Gap of an XYZ ferromagnet at its factorizing field on the ruby lattice 3.4.6.4

Spins ½ sit on the ruby lattice 3.4.6.4 (each site has 2 hexagon bonds and 2 triangle bonds). H sums a term h over the bonds: P + 2Q on hexagon bonds and 2P + 4Q on triangle bonds, where P projects on 2|↑↑⟩ − 3|↓↓⟩ and Q on the singlet. Bound the least nonzero level Δ in the limit of large tori.

All bounds are rounded outwards (lower ones down, upper ones up). The percentage width comes from the printed bounds.

In Pauli matrices, h = 3/4 − (19/26)XX′ − (7/26)YY′ − (1/4)ZZ′ − (5/52)(Z + Z′) on hexagon bonds and h = 3/2 − (19/13)XX′ − (7/13)YY′ − (1/2)ZZ′ − (5/26)(Z + Z′) on triangle bonds. The two uniform products of |↑⟩ ± (√6/3)|↓⟩ have zero energy, and overlap by 1/5 per site.

Upper bounds. Call one ground state's spin 0 and the orthogonal spin 1. Then h on hexagon bonds gives 01 the energy 19/13 and 11 the energy 1/13, with amplitude −7/13 for 01 ↔ 10 and −√6/13 for 01 ↔ 11; h on triangle bonds gives 01 the energy 38/13 and 11 the energy 2/13, with amplitude −14/13 for 01 ↔ 10 and −2√6/13 for 01 ↔ 11. Waves of a few flips become orthogonal to both ground states on large tori. One flip spread evenly over all sites costs 2 × 12/13 + 2 × 24/13 = 72/13. The normalized uniform waves of one flip, two on hexagon bonds and two on triangle bonds have the matrix [[72/13,−2√6/13,−4√6/13], [−2√6/13,191/13,0], [−4√6/13,0,126/13]], whose lowest level gives Δ ≤ 5.40. Bloch waves of all configurations within 1, 2, 3 moves of one flip (18, 74, 329 per cell, 0.1 s) give 5.40, 5.37, 5.36, and 94.6% of the best one's weight is on single flips. Allowing up to 4 moves gains nothing in the first 3 digits.

Lower bounds come from H² ≥ γH. In H², products of disjoint bonds are ≥ 0, and adjacent ones obey {h,h′} ≥ −c(h + h′), with c set by the worse parity sector of three spins:
hexagon then hexagon, on ↓↑↑, ↑↓↑, ↑↑↓, ↓↓↓: h + h′ = [[17,−13,0,−6], [−13,26,−13,0], [0,−13,17,−6], [−6,0,−6,18]]/13, {h,h′} = [[104,−221,205,−132], [−221,338,−221,156], [205,−221,104,−132], [−132,156,−132,162]]/169, c = 101/221
hexagon then triangle, on ↓↑↑, ↑↓↑, ↑↑↓, ↓↓↓: h + h′ = [[21,−13,0,−12], [−13,39,−26,0], [0,−26,30,−6], [−12,0,−6,27]]/13, {h,h′} = [[208,−442,410,−264], [−442,676,−442,312], [410,−442,208,−264], [−264,312,−264,324]]/169, c = 0.6514 ≤ 0.652
triangle then triangle, on ↓↑↑, ↑↓↑, ↑↑↓, ↓↓↓: h + h′ = [[34,−26,0,−12], [−26,52,−26,0], [0,−26,34,−12], [−12,0,−12,36]]/13, {h,h′} = [[416,−884,820,−528], [−884,1352,−884,624], [820,−884,416,−528], [−528,624,−528,648]]/169, c = 202/221
Also h ≤ h² ≤ 2h on hexagon bonds and 2h ≤ h² ≤ 4h on triangle bonds. So the weakest bonds, the hexagon ones, are left with γ = 1 − 4 × 0.652 − 2 × 101/221 ≈ −2.5, which proves nothing.

Knabe's argument squares the star of bonds at each site, which counts each adjacent pair once and each h² twice. The star of 4 has gap ≥ 1.324. Then the weakest bonds, the triangle ones, are left with γ = 1.324 + 1.324 − 4 ≈ −1.4, which proves nothing.
The triangles of bonds have gap 42/13. Square each instead, correct the count of h², and pay c for the adjacent pairs left over. Then the weakest bonds, the hexagon ones, are left with γ = 1 − 4 × 0.652 − 2 × 101/221 ≈ −2.5, which proves nothing.

A semidefinite program instead splits H² − γH, sharing out its nearby products and each P and Q among clusters so that every cluster's operator is ≥ 0:
clusters added | shapes so far | unknown weights | Δ ≥ | seconds
three connected sites | 4 | 12 | fails (≈ −0.29) | 0.03
a site with its neighbours and all their mutual bonds | 5 | 24 | 1.14 | 0.07
loops of 3, 4 and 6 sites | 7 | 36 | 2.61 | 0.1
all connected sets of 4 | 16 | 113 | 2.77 | 0.2
all connected sets of 5 | 42 | 484 | 3.07 | 1
Without the products of disjoint bonds, the last row would give 1.12.

So 3.07 ≤ Δ ≤ 5.36, a width of 43% of the upper bound.